An off-centre donor in a parabolic wire

The confinement has ω_x = 0.5 and ω_y = 0.5. In effective atomic units and without spin, H = ½p² + 0.125(x − 2)² + 0.125y² − 1/r. Enclose E, the lowest level with odd parity under y → −y and odd parity under z → −z, in the 3D continuum.

Bounds, including intermediate ones, are rounded outwards (lower ones down, upper ones up), and each ε up to which W ≥ 0 is proved is rounded down. Gaps and percentages come from the printed numbers.

Expanded, H = H₀ − 1/r with H₀ = ½p² + 0.125ρ² − ½x + 0.5, where ρ² = x² + y². Its normal modes have Ω = 0.5 along x; Ω = 0.5 along y, with one quantum of 0.5 for the odd parity, and motion along z is free. So its spectrum in the sector starts at E₀ = 1.

Dropping the harmonic terms leaves the Coulomb level n = 3, so E ≥ −1/18. Giving 0.15p² to the attraction puts its level n = 3 at −(1/18)/0.3. Then H₀ − 0.15p² starts at 1·√0.7 ≥ 0.8366. Together, E ≥ 0.6514. From above, the trial function r² e^(−λr) with nℓ, abs(m) = 3d, 1 has ⟨H⟩ = 0.5λ² − (1/3)λ + 0.5 + 1/λ², and λ = 1.3 gives E ≤ 1.5034.

To prove E ≥ ε, show that H − ε has no negative eigenvalue. For a share t of the kinetic energy, write H − ε = [t(p² + λ²)/2 − 1/r] + W. The bracket is diagonal in the Sturmians, which are Coulomb functions with the common exponent λ and ⟨1/r⟩ = 1. Its entries are tλn − 1, with n = radial nodes + ℓ + 1, so only the first few are negative. If W ≥ 0, then W ≥ WP(PWP)⁻¹PW for any projector P (Aronszajn), and with P on a few Sturmians that leaves a finite matrix. For one function φ, with w = ⟨s, Wφ⟩ on each Sturmian s, the determinant changes sign, so that one negative eigenvalue is lifted, if ⟨φ, Wφ⟩ + Σw²/(tλn − 1) < 0. Sturmians left out of a table have w = 0.

Take t = 0.18, λ = 1.5 and ε = 0.7. Then H₀ − 0.09p² starts at 1·√0.82 ≥ 0.90553. That is at least ε + tλ²/2 = 0.9025, so W ≥ 0. For the single Sturmian φ with nℓ, abs(m) = 3d, 1,
  Wφ = [3.69/r − 1.325 + 0.125ρ² − ½x]φ.
The table has each operator's element between s and φ at λ = 1. By scaling, w is their sum with the weights −1.325/1.5 ≈ −0.8833333, 0.125/1.5³ ≈ 0.03703704 and −0.5/1.5² ≈ −0.2222222, plus 3.69 for s = φ.
s (nℓ, abs(m)) | overlap | ρ² | x | w | tλn − 1 | w²/(tλn − 1)
3d, 1 | 3 | 24 | 0 | 1.929 | −0.19 | −19.58
4d, 1 | −√6/2 | −12√6 | 0 | −0.006804 | 0.08 | 5.8e-4
4f, 2 | 0 | 0 | −2√6 | 1.089 | 0.08 | 14.82
5d, 1 | 0 | 24√21/7 | 0 | 0.5819 | 0.35 | 0.9675
5f, 2 | 0 | 0 | √3 | −0.3849 | 0.35 | 0.4233
5g, 1 | 0 | −30√14/7 | 0 | −0.5939 | 0.35 | 1.008
6d, 1 | 0 | −6√14/7 | 0 | −0.1188 | 0.62 | 0.02276
6g, 1 | 0 | 6√35/7 | 0 | 0.1878 | 0.62 | 0.05689
The last column and ⟨φ, Wφ⟩ = 1.929 add up to −0.35 < 0. That lifts the bracket's only negative entry, so E ≥ 0.7.

Now P takes all Sturmians with n ≤ N. The upper bound is Rayleigh–Ritz's in the same shells, with its own λ, and both are checked in interval arithmetic.
N | functions | λ | t | lower | upper | gap/binding | seconds, given λ
3 | 1 | 1.5 | 0.18 | 0.70 | 1.51 | 4.8 | 0.02
4 | 3 | 1.4 | 0.18 | 0.72 | 1.14 | 2.5 | 0.02
5 | 7 | 1.4 | 0.16 | 0.759 | 1.01 | 1.5 | 0.03
7 | 22 | 1.4 | 0.141 | 0.784 | 0.894 | 0.66 | 0.05
9 | 50 | 1.4 | 0.13 | 0.803 | 0.856 | 0.32 | 0.05
12 | 125 | 2 | 0.071 | 0.820 | 0.8382 | 0.11 | 0.1
16 | 308 | 2 | 0.068 | 0.8292 | 0.8332 | 0.024 | 0.6
19 | 525 | 2 | 0.067 | 0.8311 | 0.8324 | 0.0078 | 2
The binding energy obeys 0.1676 ≤ E₀ − E ≤ 0.1689, and relative gaps use its lower end. The earlier lower bounds fall short of the best upper one by 530% (free atom), 108% (shared kinetic energy) and 79% (one-function projection).

Keeping only the lowest angular momenta, at N = 16 and the same λ, with t searched afresh:
max ℓ | its weight in ψ at N = 19 (uncertified) | lower | upper
2 | 0.3256 | 0.67 | 1.44
3 | 0.2457 | 0.72 | 1.09
4 | 0.1674 | 0.757 | 0.97
5 | 0.1130 | 0.773 | 0.910
6 | 0.0599 | 0.791 | 0.880

At N = 16 and λ = 2, a small t leaves more Sturmians with tλn < 1, and a large t makes W ≥ 0 fail sooner:
t | 1/(tλ) | W ≥ 0 is proved up to ε = | lower
0.007 | 71.4 | 0.9824 | none found
0.02 | 25.0 | 0.9499 | none found
0.04 | 12.5 | 0.8997 | 0.802
0.068 | 7.35 | 0.8294 | 0.8292
0.13 | 3.85 | 0.6727 | 0.672

The best Ritz function's moments (uncertified), with the first trial's in brackets, are ⟨1/r⟩ ≈ 0.241 (0.433), ⟨x²⟩ ≈ 4.55 (1.18), ⟨y²⟩ ≈ 2.92 (3.55), ⟨z²⟩ ≈ 17.0 (3.55) and ⟨x⟩ ≈ 1.88 (0).

Other levels, bounded the same way:
sector | level | lower | upper | level − E ≥ | ≤
even in y, even in z | 1 | −0.01700 | −0.01699 | −0.84940 | −0.84809
even in y, odd in z | 1 | 0.3082 | 0.3093 | −0.5242 | −0.5218
odd in y, even in z | 1 | 0.66844 | 0.66850 | −0.16396 | −0.16260

Varying a factor on the confining frequencies:
factor | E₀ | binding at least | at most
0.3 | 0.3 | 0.13725 | 0.13727
0.7 | 0.7 | 0.1599 | 0.1610
1 | 1 | 0.1676 | 0.1689